Forces and potentials from energy bounds for ¹A₁ and ³A₁ in LiH₄⁵⁺ (trigonal bipyramid, R = 1 bohr)

Two electrons move in the continuum around fixed nuclei: Li and H(1) are the poles of a trigonal bipyramid with every edge R, and H(2), H(3) and H(4) go round its equator, where R = 1. In atomic units Ĥ = h₁ + h₂ + 1/r₁₂, with h = −∇²/2 − 3/r_Li − 1/r_H(1) − 1/r_H(2) − 1/r_H(3) − 1/r_H(4). Energies omit the nuclear repulsion, 6·1/1 + 3·3/1 + 3/1.633 ≈ 16.837. The point group is C3v, with Li at (0, 0, 0.58), H(1) at (0, 0, −1.05) and H(2) at (0.58, 0, −0.23) and the others placed by symmetry. In each of the sectors ¹A₁ (totally symmetric) and ³A₁, the levels are E₀ ≤ E₁ ≤ …, with each multiplet counted once. What does an enclosure of E₀ prove about the exact state?

Bounds are rounded outwards (lower ones and ρ down, upper ones up), and the factor 2λ + 2c − s is rounded up. Relative widths come from the printed numbers.

Certified lower bounds on the levels of h include −8.310 (1a₁), −5.586 (2a₁), −3.319 (3a₁) and −3.146 (4a₁). Their sums bound the levels of Ĥ, as the repulsion is positive. Bazley's projection, 1/r₁₂ ≥ (Q r₁₂ Q)⁻¹ with Q spanned by the pairs of 37 orbitals, restores part of it:

sector | some low configurations without repulsion | Bazley's E₀ ≥ | Bazley's E₁ ≥
¹A₁ | (1a₁)² −16.620, 1a₁ 2a₁ −13.896, 1a₁ 3a₁ −11.629 | −15.103 | −12.728
³A₁ | 1a₁ 2a₁ −13.896, 1a₁ 3a₁ −11.629, 1a₁ 4a₁ −11.456 | −13.054 | −10.937

A normalized ψ of K correlated Gaussians has λ = ⟨Ĥ⟩ and r = (Ĥ − λ)ψ. Even with half its kinetic energy, h is certified to stay above −13.6. So with T the electrons' kinetic energy and any s > 0, Ĥ + c ≥ (T + s)/2 for c = 27.2 + s/2. Given ρ ≤ E₁ and μ ≥ ⟨r|(Ĥ + c)⁻¹|r⟩, the weighted Temple inequality bounds λ − E₀ by ε = μ(ρ + c)/(ρ − λ). Where Bazley's bound on E₀ is closer, ε is the distance to that. The part χ of ψ orthogonal to the exact state lies above ρ and has ⟨χ|Ĥ − E₀|χ⟩ ≤ ε, so ‖χ‖² ≤ b = ε/(ρ − λ) and ⟨χ|T|χ⟩ ≤ τ = 2ε + (2λ + 2c − s)b. By hydrogen's inequality ⟨χ|1/r|χ⟩ ≤ ‖χ‖‖∇χ‖, its 1/r₁₂ is at most √(bτ), and its Σ1/r over both electrons twice that. For an operator A ≥ 0, √⟨A⟩ obeys the triangle inequality, so the exact mean lies between the two values (√⟨ψ|A|ψ⟩ ± √⟨χ|A|χ⟩)², once the larger is divided by 1 − b. Each step is rounded outwards, with μ covering the rounding of λ, and each ± has one more unit in its last digit for the rounding of the root before it.

¹A₁ has ρ = −12.728, s = 5 and c = 29.7. Some smaller bases give:

K | λ | μ | ε | b | τ | √(T in ψ) ± √τ | exact T
16 | −14.9859 | 0.0122 | 0.0918 | 0.0407 | 1.18 | 2.64 ± 1.10 | [2, 15]
32 | −14.9901 | 0.00188 | 0.0142 | 0.00628 | 0.182 | 2.645 ± 0.428 | [4.9, 9.6]
64 | −14.99083 | 0.000222 | 0.00167 | 0.000739 | 0.0214 | 2.645 ± 0.148 | [6.2, 7.9]

At K = 128 (85 s), λ = −14.990909 and μ = 2.08×10⁻⁵. Rounding up, ε = 0.000157, b = 0.000157/2.262909 = 6.94×10⁻⁵, τ = 2·0.000157 + 24.42·6.94×10⁻⁵ = 0.00201 and √(bτ) = 0.000374.

A | mean in ψ | its root ± √(bound in χ) | exact mean | relative width
T | 6.99640 | 2.6451 ± 0.0450 | [6.76, 7.24] | 6.9%
1/r₁₂ | 1.48597 | 1.2190 ± 0.0195 | [1.438, 1.534] | 6.5%
Σ1/r_Li | 5.00149 | 2.2364 ± 0.0275 | [4.87, 5.13] | 5.2%
Σ1/r_H(1) | 1.48082 | 1.2169 ± 0.0275 | [1.41, 1.55] | 9.5%
Σ1/r_H(2) | 2.32933 | 1.5262 ± 0.0275 | [2.24, 2.42] | 7.7%

³A₁ has ρ = −10.937, s = 5 and c = 29.7. Some smaller bases give:

K | λ | μ | ε | b | τ | √(T in ψ) ± √τ | exact T
16 | −13.032 | 0.0150 | 0.022 | 0.0106 | 0.345 | 2.703 ± 0.589 | [4.4, 11.0]
32 | −13.0382 | 0.00303 | 0.0158 | 0.00752 | 0.245 | 2.704 ± 0.496 | [4.8, 10.4]
64 | −13.03933 | 0.000370 | 0.00331 | 0.00158 | 0.0514 | 2.704 ± 0.228 | [6.1, 8.7]

At K = 128 (86 s), λ = −13.039466 and μ = 3.66×10⁻⁵. Rounding up, ε = 0.000327, b = 0.000327/2.102466 = 0.000156, τ = 2·0.000327 + 28.33·0.000156 = 0.00508 and √(bτ) = 0.000891.

A | mean in ψ | its root ± √(bound in χ) | exact mean | relative width
T | 7.31196 | 2.7041 ± 0.0714 | [6.93, 7.71] | 11%
1/r₁₂ | 0.82977 | 0.9109 ± 0.0300 | [0.77, 0.89] | 14%
Σ1/r_Li | 4.04598 | 2.0115 ± 0.0424 | [3.87, 4.22] | 8.7%
Σ1/r_H(1) | 2.01343 | 1.4190 ± 0.0424 | [1.89, 2.14] | 12%
Σ1/r_H(2) | 2.34327 | 1.5308 ± 0.0424 | [2.21, 2.48] | 12%

The total energy E is E₀ ∈ [λ − ε, λ] plus the centres' own [16.8371, 16.8372]. The virial theorem gives the force on a uniform stretch, −R dE/dR = E + ⟨T⟩:

state | E | E + ⟨T⟩ | dE/dR | the frame tends to
¹A₁ | [1.8460, 1.8463] | [8.6060, 9.0863] | [−9.09, −8.60] | expand
³A₁ | [3.7973, 3.7978] | [10.7273, 11.5078] | [−11.51, −10.72] | expand

The exact means are ordered (with overlapping ones in braces) as follows.
T: {¹A₁, ³A₁}
1/r₁₂: ³A₁ < ¹A₁
Σ1/r_Li: ³A₁ < ¹A₁
Σ1/r_H(1): ¹A₁ < ³A₁
Σ1/r_H(2): {³A₁, ¹A₁}